Borromean windows of AAAAB and its parts, in exponential wells

Particles move in the three-dimensional continuum at zero total momentum, with H = Σkᵢpᵢ² + gΣxᵢⱼ v(rᵢⱼ), p = −i∇ and v(r) = −exp(−r). Here k = ħ²/2m is 1/4 for A and 1 for B, and x is 0 for AA and 1 for AB. Like particles are bosons. For AAB, AAAB and AAAAB, numbered as written, bound the critical g above which H has negative spectrum. Which can be bound while none of their parts is?

Bounds are rounded outwards (lower ones down, upper ones up), which can only narrow a proved window. The table's ratios come from the printed bounds, and are also rounded outwards.

Counting nodes at zero energy shows that p² + gv first binds at g₀ ∈ [1.4457, 1.4458]. So a pair binds at g₀(kᵢ + kⱼ)/x, which is in [1.807, 1.808] for AB.
If the kinetic energy T is at least Σaᵢⱼpᵢⱼ², with each pᵢⱼ conjugate to rᵢⱼ, then H ≥ 0 for g ≤ g₀ min(a/x). The naive shares (kᵢ + kⱼ)/(number of bodies − 1) drop each pair's overall motion, and Hall and Post's (kᵢ + kⱼ)(mᵢ + mⱼ)/Σm do not. Better still, take a simplex with squared edges Dᵢⱼ, put (Dⱼₗ − Dᵢₗ)/2Dᵢⱼ of each spectator's pₗ into pᵢⱼ, match T whenever pᵢ = −pⱼ and the rest vanish, and tune D until a is nearly proportional to x. Shares and their equations are exact rationals, used unrounded, and decimals of a/x are rounded down. In the other direction, a trial state has negative energy above g = ⟨T⟩/⟨−Σxv⟩.

AAB. For AB, the naive a/x = 5/8 gives 0.903, and Hall and Post's 25/36 gives 1.003. Edges D₁₂ = 300 and D₁₃ = 301 give p₁₂ = (p₁ − p₂)/2 and p₁₃ = (p₁ − p₃)/2 + (1/602)p₂. Matching needs
a₁₂ + 0.4967 a₁₃ ≈ 0.5
(1/4) a₁₂ + 1.2517 a₁₃ ≈ 1.25
so T ≈ 0.004415 p₁₂² + 0.9978 (p₁₃² + p₂₃²). Now a/x ≥ 0.9977, and nothing binds up to 1.442. A Gaussian with ⟨r²⟩ ≈ (15.1, 15.1) has ⟨T⟩ ≤ 0.2987 and ⟨Σxv⟩ ≤ −0.1366, so its energy is negative from g = 2.187.

AAAB. For AB, the naive a/x = 5/12 gives 0.602, and Hall and Post's 0.4807 gives 0.694. Edges D₁₂ = 31 and D₁₄ = 29 give p₁₂ = (p₁ − p₂)/2 and p₁₄ = (p₁ − p₄)/2 − (1/29)(p₂ + p₃). Matching needs
(3/2) a₁₂ + 0.5713 a₁₄ ≈ 0.5
(1/2) a₁₂ + 1.4334 a₁₄ ≈ 1.25
so T ≈ 0.001355 (p₁₂² + p₁₃² + p₂₃²) + 0.8716 (p₁₄² + p₂₄² + p₃₄²). Now a/x ≥ 0.8715, and nothing binds up to 1.259. A Gaussian with ⟨r²⟩ ≈ (16.1, 15.1) has ⟨T⟩ ≤ 0.3911 and ⟨Σxv⟩ ≤ −0.2050, so its energy is negative from g = 1.908.

AAAAB. For AB, the naive a/x = 5/16 gives 0.451, and Hall and Post's 0.3676 gives 0.531. Edges D₁₂ = 37 and D₁₅ = 33 give p₁₂ = (p₁ − p₂)/2 and p₁₅ = (p₁ − p₅)/2 − (2/33)(p₂ + p₃ + p₄). Matching needs
2 a₁₂ + (1369/2178) a₁₅ = 1/2
(3/4) a₁₂ + (2293/1452) a₁₅ = 5/4
so T = (2/1377) (p₁₂² + p₁₃² + p₁₄² + p₂₃² + p₂₄² + p₃₄²) + (121/153) (p₁₅² + p₂₅² + p₃₅² + p₄₅²). Now a/x ≥ 0.7908, and nothing binds up to 1.143. A Gaussian with ⟨r²⟩ ≈ (16.9, 15.1) has ⟨T⟩ ≤ 0.4736 and ⟨Σxv⟩ ≤ −0.2733, so its energy is negative from g = 1.733.

Sums of correlated Gaussians (their number and time in brackets) give upper bounds. The last column is the critical g relative to the g at which one of the cluster's pairs first binds, so it is at most 1.
cluster | critical g ≥ | ≤, small basis | ≤, large basis | ratio
AAB | 1.442 | 1.676 (8, 0.1 s) | 1.667 (32, 1.4 s) | [0.797, 0.923]
AAAB | 1.259 | 1.542 (6, 0.3 s) | 1.533 (28, 4.7 s) | [0.696, 0.849]
AAAAB | 1.143 | 1.436 (6, 1.3 s) | 1.431 (28, 36 s) | [0.632, 0.792]
AAB is bound with no bound part for 1.667 < g ≤ 1.807. AAAB has negative spectrum before any pair does, but AAB is only excluded up to 1.442, so which of them binds first is undecided. AAAAB has negative spectrum before any pair does, but AAAB is only excluded up to 1.259, so which of them binds first is undecided.